The transverse-field Ising model on a closed ladder of 6 rungs with crossed diagonals, at Γ = 1

With Pauli matrices on 12 sites, H = C − Γ Σ Xᵢ and C = Σ J ZᵢZⱼ over 30 bonds:
J = 1 on the path 1–2–…–12, 1–6, 1–7, 1–8, 1–12, 2–7, 2–8, 2–9, 3–8, 3–9, 3–10, 4–9, 4–10, 4–11, 5–10, 5–11, 5–12, 6–11, 6–12, 7–12
Bound the lowest energy E₀.

Bounds are rounded outwards (lower ones down, upper ones up), and the values g(b) are rounded down before they are summed. Errors come from the printed bounds.

C is least, −18, in 2 configurations, such as {1,3,5,7,9,11} down, which frustrates 1–7, 2–8, 3–9, 4–10, 5–11, 6–12. So −18 − 12×1 = −30 ≤ E₀ ≤ −18. Give each site half of its bonds' energy, of size at most ½Σ|J|. Xᵢ anticommutes with that, so E₀ ≥ −12×√(1² + 2.5²) ≥ −32.311. That ignores frustration. Sharing out only 0.3C, and bounding the rest by C's minimum, E₀ ≥ −0.7×18 − 12×√(1² + 0.75²) ≥ −27.600.

No off-diagonal element is positive, so E₀ ≥ min Hψ/ψ over configurations, for any ψ > 0 (Barta). Take ψ = r^(C/2) with r = 0.744. If flipping site i raises C by 2bᵢ, then Hψ/ψ = Σ g(bᵢ) with g(b) = −b/2 − 0.744ᵇ, which is at least −2.728 at b = 5, −1.912 at 3, −1.244 at 1, −0.845 at −1, −0.929 at −3, −1.887 at −5. The worst configuration at each value of C:
C | configurations | down spins of the worst | Hψ/ψ
−18 | 2 | {1,3,5,7,9,11} | 12g(3) ≥ −22.944
−12 | 24 | {1,3,5,7,9} | g(5) + 6g(3) + 4g(1) + g(−3) ≥ −20.105
−10 | 48 | {1,3,4,5,7,9} | 6g(3) + 4g(1) + 2g(−1) ≥ −18.138
−8 | 96 | {1,3,4,5,7} | 4g(3) + 6g(1) + 2g(−1) ≥ −16.802
−6 | 400 | {1,3,5,7} | 2g(5) + 2g(3) + 4g(1) + 2g(−1) + 2g(−3) ≥ −17.804
−4 | 864 | {1,3,4,7,9} | 4g(3) + 4g(1) + 2g(−1) + 2g(−3) ≥ −16.172
−2 | 750 | {1,3,7,9} | 6g(3) + 4g(−1) + 2g(−5) ≥ −18.626
0 | 320 | {1,3,5} | 3g(5) + 6g(−1) + 3g(−3) ≥ −16.041
2 | 480 | {1,2,5,7} | g(5) + 6g(1) + 5g(−3) ≥ −14.837
4 | 528 | {1,3,7} | g(5) + 2g(3) + 2g(1) + 2g(−1) + 3g(−3) + 2g(−5) ≥ −17.291
6 | 144 | {1,2,3,7} | 2g(3) + 2g(1) + 4g(−1) + 2g(−3) + 2g(−5) ≥ −15.324
8 | 96 | {1,2,3} | 2g(3) + 2g(1) + 2g(−1) + 4g(−3) + 2g(−5) ≥ −15.492
10 | 144 | {1,3} | 2g(5) + 2g(−1) + 6g(−3) + 2g(−5) ≥ −16.494
12 | 96 | {1,2,7} | 4g(1) + 2g(−1) + 2g(−3) + 4g(−5) ≥ −16.072
14 | 78 | {1,7} | 2g(3) + 4g(−1) + 6g(−5) ≥ −18.526
20 | 24 | {1} | g(5) + 5g(−3) + 6g(−5) ≥ −18.695
30 | 2 | {} | 12g(−5) ≥ −22.644
So Barta's bound is E₀ ≥ −22.944.

The eigenvector certifies −20.04361 ≤ E₀ ≤ −20.04360. It has mean X ≈ 0.35, and weight ≈ 0.69 on the 2 minima of C. Optimized Barta and Rayleigh bounds, with sizes counted after symmetry, and errors from that upper end relative to the 2.0436 that it gains below −18:
  log ψ ∝ C (1 parameter): −22.926 (141%) and −19.520 (26%)
  a weight per bond (2 parameters): −20.467 (21%) and −19.768 (13%)
  + ZᵢZⱼ at distance 2 (3 parameters): −20.276 (11%) and −19.958 (4.2%)
  + all ZᵢZⱼ (4 parameters): −20.208 (8.0%) and −19.975 (3.4%)
  + any function of each bᵢ (7 parameters): −20.091 (2.3%) and −20.020 (1.2%)
Minimizing ⟨H⟩ subject only to ⟨O†O⟩ ≥ 0 needs no enumeration. It gives −20.380 (16%; 13 moments) with O spanned by 1 and single Paulis, −20.380 (16%; 27 moments) with bond ZZ too and −20.063 (0.95%; 136 moments, 1 s) with all bond strings.

The two simple lower bounds at other fields, each retuned, with wC shared out among the sites and the rest bounded by C's minimum:
Γ | w | anticommutation ≥ | r | Barta ≥ | E₀ ≤
0.25 | 0.1 | −20.45 | 0.574 | −18.57 | −18.12
3 | 0.9 | −46.80 | 0.8711 | −41.80 | −37.94
10 | 1 | −123.70 | 0.9537 | −122.10 | −120.67